Weighted clusters for the spin-1/2 XXZ model on the body-centred tetragonal lattice, J = (−1, −0.5), Δ = −4

Spins 1/2 sit on the infinite body-centred tetragonal lattice (square layers, each over the squares' centres of the last). Its 3D cell has one site (A), and A(0,0,1) is A shifted by (0,0,1) cells. Each cell's six bonds form two symmetry classes:
class 1, J₁ = −1: A–A(0,0,1), A–A(1,−1,0) (in a layer, making sheets)
class 2, J₂ = −0.5: A–A(1,0,0), A–A(0,1,0), A–A(1,0,1), A–A(0,1,1) (between layers, making a connected net)
H = Σ J (SˣᵢSˣⱼ + SʸᵢSʸⱼ + Δ SᶻᵢSᶻⱼ) counts each bond once, with Δ = −4 and ħ = 1. Bound the ground-state energy per site, e.

Bounds are rounded outwards (lower ones down, upper ones up). Gaps and percentages come from the printed numbers.

Let t₁, t₂ be the means of ⟨SˣSˣ + SʸSʸ⟩ over each class and z₁, z₂ those of ⟨SᶻSᶻ⟩ over each class. Then e = −2t₁ − 2t₂ + 8z₁ + 8z₂. One bond splits by its total Sᶻ, with levels −1.5, −0.5, 1 in class 1; −0.75, −0.25, 0.5 in class 2. Term by term, e ≥ −2 × 1.5 − 4 × 0.75 = −6.0000.

Any state bounds e from above. These repeat a unit along the given cell vectors, perhaps with commuting or disjoint gates on top, so that interval arithmetic can evaluate them on the infinite lattice.
optimized unit | repeated by | e ≤
two unentangled spins | (1,0,0) (1,−1,1) (0,1,1) | −2 + 10⁻⁶
two spins with 12 commuting gates exp(−iθSᶻSᶻ), one a bond, in local axes | (1,0,0) (1,−1,1) (0,1,1) | −2.0527
one 12-site cluster | (2,0,0) (1,−2,1) (0,2,2) | −2.0280
one 12-site cluster joined by three 4-site gates | (2,0,0) (1,−2,1) (0,2,2) | −2.0427

For Anderson's cluster bound, spread one cell's total couplings, −2 for t₁, −2 for t₂, 8 for z₁ and 8 for z₂, over the matching terms in a cluster, to make an operator W. Averaged over its symmetry copies, ⟨W⟩ = e in the ground state, so e ≥ λ for its lowest eigenvalue λ. The weights can be tuned, and other terms added with weights that cancel over equivalent places, since neither changes that average. These are six of 50 clusters tried with tuned weights, each the best trade-off of bound and simplicity in its size range, except V, picked as a weaker contrast:
I, a triangle with two of its 22 neighbours: A, A(1,0,0), A(0,1,0), A(0,0,−1), A(0,0,1)
II, a triangle with three of its 22 neighbours: A, A(1,0,0), A(0,1,0), A(0,0,−1), A(1,−1,0), A(−1,1,0)
III, A with eight of its twelve neighbours: A, A(0,0,−1), A(1,−1,0), A(−1,1,0), A(1,0,0), A(0,1,0), A(−1,0,−1), A(0,−1,−1), A(0,0,1)
IV, a class-1 bond with ten of its 18 neighbours: A, A(0,0,1), A(0,0,−1), A(0,0,2), A(−1,0,0), A(0,−1,0), A(1,0,1), A(0,1,1), A(1,−1,0), A(−1,1,0), A(1,−1,1), A(−1,1,1)
V, a class-1 square with eight of its 26 neighbours: A, A(0,0,1), A(1,−1,1), A(1,−1,0), A(1,0,0), A(−1,0,0), A(0,1,1), A(0,−1,1), A(0,−1,−1), A(1,−2,0), A(1,0,2), A(2,−1,1)
VI, a class-1 bond with ten of its 18 neighbours and two further sites: A, A(0,0,1), A(0,0,−1), A(0,0,2), A(0,0,−2), A(0,0,3), A(−1,0,0), A(0,−1,0), A(1,0,1), A(0,1,1), A(1,−1,0), A(−1,1,0), A(1,−1,1), A(−1,1,1)

The table has certified lower bounds on e, with the number of free weights in brackets. The gap is from a row's best bound to the best trial state's energy, relative to that energy's magnitude, 2.0527.
cluster | sites | bonds by class | equal weights | tuned weights | added pair terms | added four-site terms | gap | seconds
I | 5 | 3+4 | −2.6999 | −2.4283 (6) | none free | −2.4191 (8) | 18% | <0.1
II | 6 | 4+6 | −2.4471 | −2.2497 (8) | none free | −2.2403 (15) | 9.1% | 0.2
III | 9 | 6+12 | −2.4476 | −2.1360 (10) | −2.1346 (16) | −2.1248 (127) | 3.5% | 2
IV | 12 | 11+16 | −2.3164 | −2.0950 (10) | −2.0934 (18) | not run | 2.0% | 3
V | 12 | 4+16 | −2.3634 | none free | −2.2979 (2) | −2.2976 (3) | 12% | 2
VI | 14 | 13+16 | −2.3551 | −2.0927 (12) | −2.0857 (26) | not run | 1.6% | 18
On VI, tuned weights close 87% of the gap from −2.3551 and added pair terms 2.3%. The 9 sites of III beat the 12 of V by 0.1728.

Number the sites of IV from 1 to 12. Each row's terms share its weight evenly.
for | terms | equal weight | mean in a ground state of that W | tuned weight
t₁ | 1–2 | −2/11 | 0.065 | −0.158
t₁ | 1–3, 2–4 | −4/11 | 0.106 | −0.706
t₁ | 1–9, 1–10, 2–11, 2–12 | −8/11 | 0.090 | −1.045
t₁ | 5–6, 7–8 | −4/11 | 0.474 | 0.076
t₁ | 9–11, 10–12 | −4/11 | 0.164 | −0.167
t₂ | 1–5, 1–6, 1–7, 1–8, 2–5, 2–6, 2–7, 2–8 | −1 | 0.071 | −1.964
t₂ | 5–10, 5–12, 6–9, 6–11, 7–9, 7–11, 8–10, 8–12 | −1 | 0.076 | −0.036
z₁ | 1–2 | 8/11 | −0.212 | 4.465
z₁ | 1–3, 2–4 | 16/11 | −0.232 | 0.492
z₁ | 1–9, 1–10, 2–11, 2–12 | 32/11 | −0.214 | 3.325
z₁ | 5–6, 7–8 | 16/11 | −0.229 | 0.693
z₁ | 9–11, 10–12 | 16/11 | −0.227 | −0.975
z₂ | 1–5, 1–6, 1–7, 1–8, 2–5, 2–6, 2–7, 2–8 | 4 | −0.003 | 7.653
z₂ | 5–10, 5–12, 6–9, 6–11, 7–9, 7–11, 8–10, 8–12 | 4 | −0.007 | 0.347
Equal weights let t₁ be 0.065 on 1–2 but 0.474 on the equivalent 5–6. Tuning gives these two terms the weights −0.16 and 0.038, and both means become 0.076 in a mixture of the tuned W's lowest states. For total Sᶻ = 2, 3, 4, 5, 6, W's lowest levels are −2.0295, −2.0531, −2.0951, −1.2216, 4.0000, and no other sector goes below the least of them. With these rounded weights, interval Cholesky factorization proves W ≥ −2.0951, so e ≥ −2.0951. The table's −2.0950 comes from a separate certificate, with the weights tuned to seven decimals.

That optimum still tells apart operators that the lattice makes equivalent. Added terms equalize the set below, the best of up to four tried, using one of the eight further free weights.
added terms | mean beforehand | weight
Sᶻ₁Sᶻ₁₁, Sᶻ₂Sᶻ₉, Sᶻ₂Sᶻ₁₀, Sᶻ₁Sᶻ₁₂ | 0.222 | −0.7187
Sᶻ₃Sᶻ₉, Sᶻ₄Sᶻ₁₁, Sᶻ₃Sᶻ₁₀, Sᶻ₄Sᶻ₁₂ | 0.225 | 0.7187
The 14 earlier weights are now −0.2465, −0.5987, −1.0705, 0.0762, −0.1605, −1.9826, −0.0174, 3.7859, 1.2304, 3.3279, 0.6634, −1.0076, 7.7931, 0.2069. With this rounding, W ≥ −2.0939, so e ≥ −2.0939, a gain of 0.0012. The table's −2.0934 comes from a separate certificate, with all 18 free weights tuned to seven decimals.

The best lower bound is the table's entry for VI with added pair terms, whose certificate isn't printed. So −2.0857 ≤ e ≤ −2.0527, which is 0.0527 to 0.0857 below the unentangled state's −2. Diagonalizing 15 sites with periods (2,1,2) (2,−1,−1) (1,−2,1) gives an uncertified −1.5403, which the upper bound rules out for the infinite lattice.
uncertified mean | optimum of cluster VI | best trial state | difference × coefficient in e
t₁ | 0.0657 | 0.0416 | 0.0482
t₂ | 0.0455 | 0.0116 | 0.0678
z₁ | −0.2302 | −0.2431 | −0.1032
z₂ | −0.0027 | −0.0002 | 0.0200
The last column adds up to 0.0328, which differs from cluster VI's gap of 0.0330 owing to rounding.

Retuning cluster IV, without added terms, at other values of Δ gives these bounds, beside its uncertified means:
Δ | e ≥ | t₁ | t₂ | z₁ | z₂
−7 | −3.5427 | 0.03 | 0.02 | −0.25 | −0.001
−6 | −3.0519 | 0.04 | 0.02 | −0.24 | −0.001
−5 | −2.5668 | 0.05 | 0.03 | −0.24 | −0.001
−3 | −1.6685 | 0.15 | 0.12 | −0.18 | −0.01
−2 | −1.3878 | 0.25 | 0.24 | −0.07 | −0.03
0 | −1.1016 | 0.27 | 0.28 | −0.03 | −0.03
Used as a trial state at another Δ, the original ground state has energy e + (−2z₁ − 2z₂)(Δ + 4), which can't be below that row's bound. Since e ≤ −2.0527, Δ = −3 gives 2z₁ + 2z₂ ≤ (−1.6685 + 2.0527)/(−1) ≤ −0.384 and Δ = −7 gives 2z₁ + 2z₂ ≥ (−3.5427 + 2.0527)/3 ≥ −0.497.